Local energies for two bosons and an impurity on two triangles that share a side

The bonds ⟨ij⟩ are 1–2, 1–3, 2–3, 2–4, 3–4. Two bosons hop with amplitude −t and an impurity with −t′. Two bosons on one site have energy U, and each boson on the impurity's site adds V. Enclose the lowest eigenvalue E₀ for
  (a) t = 1; t′ = 4 on 2–3 and 2 elsewhere; U = −8; V = 2
  (b) t = 2; t′ = 3; U = −8; V = −2

Bounds are rounded outwards (lower ones down, upper ones up). Percentages come from the rounded numbers as printed.

(a) Let ψ depend on the particles' sites, in the order named. No off-diagonal element is positive, so by Perron–Frobenius some ground state is nonnegative and has every symmetry. Up to the site permutations (1 4) and (2 3), and exchanging the bosons, the amplitudes (with their weights) are ψ₁ on [1,1,1] (2), ψ₂ on [1,1,2] (4), ψ₃ on [1,1,4] (2), ψ₄ on [1,2,1] (8), ψ₅ on [1,2,2] (8), ψ₆ on [1,2,3] (8), ψ₇ on [1,2,4] (8), ψ₈ on [1,4,1] (4), ψ₉ on [1,4,2] (4), ψ₁₀ on [2,2,1] (4), ψ₁₁ on [2,2,2] (2), ψ₁₂ on [2,2,3] (2), ψ₁₃ on [2,3,1] (4), ψ₁₄ on [2,3,2] (4). The weight w counts the configurations that share an amplitude. H is symmetric for the squared norm Σ wψ², and ⟨H⟩ = Σ wψ(Hψ)/Σ wψ². On the amplitudes, H acts as
  (Hψ)₁ = −4ψ₁ − 4ψ₂ − 4ψ₄
  (Hψ)₂ = −2ψ₁ − 12ψ₂ − 2ψ₃ − 2ψ₅ − 2ψ₆
  (Hψ)₃ = −4ψ₂ − 8ψ₃ − 4ψ₇
  (Hψ)₄ = −ψ₁ + ψ₄ − 2ψ₅ − 2ψ₆ − ψ₈ − ψ₁₀ − ψ₁₃
  (Hψ)₅ = −ψ₂ − 2ψ₄ + 2ψ₅ − 5ψ₆ − 2ψ₇ − ψ₉ − ψ₁₁ − ψ₁₄
  (Hψ)₆ = −ψ₂ − 2ψ₄ − 5ψ₅ − 2ψ₇ − ψ₉ − ψ₁₂ − ψ₁₄
  (Hψ)₇ = −ψ₃ − 2ψ₅ − 2ψ₆ − ψ₇ − ψ₈ − ψ₁₀ − ψ₁₃
  (Hψ)₈ = −2ψ₄ − 2ψ₇ + 2ψ₈ − 4ψ₉
  (Hψ)₉ = −2ψ₅ − 2ψ₆ − 4ψ₈ − 4ψ₉
  (Hψ)₁₀ = −2ψ₄ − 2ψ₇ − 8ψ₁₀ − 2ψ₁₁ − 2ψ₁₂ − 2ψ₁₃
  (Hψ)₁₁ = −4ψ₅ − 4ψ₁₀ − 4ψ₁₁ − 4ψ₁₂ − 2ψ₁₄
  (Hψ)₁₂ = −4ψ₆ − 4ψ₁₀ − 4ψ₁₁ − 8ψ₁₂ − 2ψ₁₄
  (Hψ)₁₃ = −2ψ₄ − 2ψ₇ − 2ψ₁₀ − 4ψ₁₄
  (Hψ)₁₄ = −2ψ₅ − 2ψ₆ − ψ₁₁ − ψ₁₂ − 4ψ₁₃ − 2ψ₁₄
The row sums are −12, −20, −16, −7, −11, −13, −9, −6, −12, −18, −18, −22, −10, −12, so E₀ ≥ −22 (Gershgorin).

For any positive ψ, the lowest level is a weighted average of the entry-by-entry ratios Hψ/ψ, as the overlap of ψ with that nonnegative ground state shows. So the least ratio is a lower bound (Barta), while ⟨H⟩ is an upper bound. ψ = (2, 5, 4, 1, 2, 2, 2, 1, 1, 4, 5, 6, 2, 2) gives Hψ = (−32, −80, −60, −16, −25, −30, −21, −8, −16, −64, −72, −96, −22, −31), with ratios −16, −16, −15, −16, −12.5, −15, −10.5, −8, −16, −16, −14.4, −16, −11, −15.5. The least gives E₀ ≥ −16, and ⟨H⟩ = (−128 − 1600 − 480 − 128 − 400 − 480 − 336 − 32 − 64 − 1024 − 720 − 1152 − 176 − 248)/(8 + 100 + 32 + 8 + 32 + 32 + 32 + 4 + 4 + 64 + 50 + 72 + 16 + 16) = −3484/235 ≤ −14.8255.

ψ = (8, 18, 12, 3, 5, 6, 4, 2, 3, 12, 14, 19, 4, 6) gives Hψ = (−116, −278, −184, −45, −75, −85, −56, −22, −42, −184, −212, −292, −62, −83), with ratios of about −14.5, −15.44, −15.33, −15, −15, −14.17, −14, −11, −14, −15.33, −15.14, −15.37, −15.5, −13.83. The least gives E₀ ≥ −31/2 = −15.5, and ⟨H⟩ = (−1856 − 20016 − 4416 − 1080 − 3000 − 4080 − 1792 − 176 − 504 − 8832 − 5936 − 11096 − 992 − 1992)/(128 + 1296 + 288 + 72 + 200 + 288 + 128 + 16 + 36 + 576 + 392 + 722 + 64 + 144) ≤ −15.1190.

Hence −15.5 ≤ E₀ ≤ −15.1190, a gap of 5.4% of the trial energy's depth below the best unsymmetrized configuration (at −8). Numerically (uncertified) E₀ ≈ −15.1527, so the lower bound has 91% of the slack.

(b) Now
  (Hψ)₁ = −12ψ₁ − 6ψ₂ − 8ψ₄
  (Hψ)₂ = −3ψ₁ − 11ψ₂ − 3ψ₃ − 4ψ₅ − 4ψ₆
  (Hψ)₃ = −6ψ₂ − 8ψ₃ − 8ψ₇
  (Hψ)₄ = −2ψ₁ − 4ψ₄ − 3ψ₅ − 3ψ₆ − 2ψ₈ − 2ψ₁₀ − 2ψ₁₃
  (Hψ)₅ = −2ψ₂ − 3ψ₄ − 2ψ₅ − 5ψ₆ − 3ψ₇ − 2ψ₉ − 2ψ₁₁ − 2ψ₁₄
  (Hψ)₆ = −2ψ₂ − 3ψ₄ − 5ψ₅ − 3ψ₇ − 2ψ₉ − 2ψ₁₂ − 2ψ₁₄
  (Hψ)₇ = −2ψ₃ − 3ψ₅ − 3ψ₆ − 2ψ₇ − 2ψ₈ − 2ψ₁₀ − 2ψ₁₃
  (Hψ)₈ = −4ψ₄ − 4ψ₇ − 2ψ₈ − 6ψ₉
  (Hψ)₉ = −4ψ₅ − 4ψ₆ − 6ψ₈ − 3ψ₉
  (Hψ)₁₀ = −4ψ₄ − 4ψ₇ − 8ψ₁₀ − 3ψ₁₁ − 3ψ₁₂ − 4ψ₁₃
  (Hψ)₁₁ = −8ψ₅ − 6ψ₁₀ − 12ψ₁₁ − 3ψ₁₂ − 4ψ₁₄
  (Hψ)₁₂ = −8ψ₆ − 6ψ₁₀ − 3ψ₁₁ − 8ψ₁₂ − 4ψ₁₄
  (Hψ)₁₃ = −4ψ₄ − 4ψ₇ − 4ψ₁₀ − 6ψ₁₄
  (Hψ)₁₄ = −4ψ₅ − 4ψ₆ − 2ψ₁₁ − 2ψ₁₂ − 6ψ₁₃ − 5ψ₁₄
The row sums are −26, −25, −22, −18, −21, −19, −16, −16, −17, −26, −33, −29, −18, −23, so E₀ ≥ −33.

ψ = (3, 3, 2, 2, 2, 2, 2, 1, 1, 3, 5, 4, 2, 3) gives Hψ = (−70, −64, −50, −38, −50, −44, −32, −24, −25, −75, −118, −93, −46, −61), with ratios of about −23.33, −21.33, −25, −19, −25, −22, −16, −24, −25, −25, −23.6, −23.25, −23, −20.33. The least gives E₀ ≥ −25, and ⟨H⟩ = (−420 − 768 − 200 − 608 − 800 − 704 − 512 − 96 − 100 − 900 − 1180 − 744 − 368 − 732)/(18 + 36 + 8 + 32 + 32 + 32 + 32 + 4 + 4 + 36 + 50 + 32 + 16 + 36) = −2033/92 ≤ −22.0978.

ψ = (8, 7, 5, 5, 6, 5, 4, 3, 4, 9, 15, 11, 5, 7) gives Hψ = (−178, −160, −114, −103, −130, −115, −85, −66, −74, −206, −343, −255, −114, −161), with ratios of about −22.25, −22.86, −22.8, −20.6, −21.67, −23, −21.25, −22, −18.5, −22.89, −22.87, −23.18, −22.8, −23. The least gives E₀ ≥ −255/11 ≥ −23.1819, and ⟨H⟩ = (−2848 − 4480 − 1140 − 4120 − 6240 − 4600 − 2720 − 792 − 1184 − 7416 − 10290 − 5610 − 2280 − 4508)/(128 + 196 + 50 + 200 + 288 + 200 + 128 + 36 + 64 + 324 + 450 + 242 + 100 + 196) ≤ −22.3781.

Hence −23.1819 ≤ E₀ ≤ −22.3781, a gap of 7.7% of the trial energy's depth below the best unsymmetrized configuration (at −12). Numerically E₀ ≈ −22.4502, so the lower bound has 91% of the slack.